The mixture A₂₀B₅ in a one-dimensional trap, with contact forces

20 bosons A of mass 1 and five bosons B of mass 2 move in ℝ, each with p²/2m + ½mx² (ħ = ω = 1). A pair at distance r has V = 0.2δ(r) for AA, V = −0.1δ(r) for AB and V = 0.1δ(r) for BB. E is the ground-state energy.

Bounds, including those on the pairs' levels, are rounded outwards (lower ones down, upper ones up). The gap and percentages come from the printed numbers.

The total mass is 20 + 10 = 30. Post's identity makes H − 1/2 a sum of pair terms ½wp² + ½kr² + V, with k = mm′/30 and w = (m + m′)²/(30mm′). For gδ(r) the lowest level is η√(wk), where 2Γ(¾ − η/2)/Γ(¼ − η/2) = −γ and γ = g/(w³k)^¼.
pair | number | k | w | √(wk) | γ | η | level ≥
AA | 190 | 1/30 | 2/15 | 0.06667 | 2.121 | 1.0999 | 0.0733
AB | 100 | 1/15 | 3/20 | 0.1000 | −0.8165 | −0.1392 | −0.0140
BB | 10 | 2/15 | 2/15 | 0.13333 | 0.7500 | 0.82053 | 0.1094
So E ≥ 0.5 + 190 × 0.0733 − 100 × 0.0140 + 10 × 0.1094 = 14.1210.

The internal kinetic energy of A₂₀ and B₅ can be reshared, since any normalized mix of pᵢ − P/N, pⱼ − P′/N′ and two species' relative momentum is conjugate to r, with P and P′ their total momenta. A share s from N bosons of total mass M gives like pairs w = 4s/M, and n unlike pairs √w = Σ√(s(N − 1)²/Mn) + √((M + M′)²/30MM′n). A gives 0.55 (was 2/3) to AA and 0.45 (was 1/3) to AB; B gives 0.85 (was 2/3) to AB and 0.15 (was 1/3) to BB (20 ms to optimize).
pair | w, rounded down | √(wk) | γ | η | level ≥
AA | 0.55 × 1/5 ≥ 0.11000 | 0.06055 | 2.451 | 1.1382 | 0.0689
AB | [√(0.45 × 361/2000) + √(0.85 × 2/125) + √(3/2000)]² ≥ 0.19390 | 0.1137 | −0.6735 | 0.0023 | 0.0002
BB | 0.15 × 2/5 ≥ 0.060000 | 0.08944 | 1.365 | 0.9775 | 0.0874
Now E ≥ 0.5 + 190 × 0.0689 + 100 × 0.0002 + 10 × 0.0874 = 14.4850.

From above take exp(−½Σar²), with a = 0.011 for AA, 0.084 for AB and 0.082 for BB. A pair has ⟨r²⟩ = (1/2)R and ⟨δ⟩ = 1/√(πR), where R is its resistance in a network of conductances a. Modes within A have stiffness 20 × 0.011 + 5 × 0.084 = 0.64 and within B have stiffness 20 × 0.084 + 5 × 0.082 = 2.09. Energies are rounded up.
pair | R | (1/4)a(1/m + 1/m′) | (1/4)kR | ⟨V⟩ | all such pairs
AA | 2/0.64 ≈ 3.125 | 0.0055 | 0.0261 | 0.0639 | 18.1450
AB | (19/20)/0.64 + (4/5)/2.09 + 1/8.400 ≈ 1.9862 | 0.0315 | 0.0332 | −0.0400 | 2.4700
BB | 2/2.09 ≈ 0.9569 | 0.0205 | 0.0319 | 0.0577 | 1.1010
With the centre of mass, E ≤ 22.2160.

So 14.4850 ≤ E ≤ 22.2160. The gap 7.7310 is 46% of the trial state's Σ|⟨V⟩| = 16.7, and resharing closed 4% of Post's. Gaussians of the unrounded widths overshoot the reshared levels by totals of 5.6810 for AA, 1.7406 for AB and 0.1787 for BB, leaving 0.1307 for the trial state's extra kinetic energy and rounding. Repulsion wins, as E is above the free 12.5.

Changing only AB gives:
V for AB | A's share to AB | Post | reshared | upper
0.1δ(r) | 0.22 | 23.931 | 24.032 | 29.656
−0.05δ(r) | 0.33 | 17.811 | 17.837 | 24.136
−0.2δ(r) | 0.64 | 2.991 | 6.318 | 18.047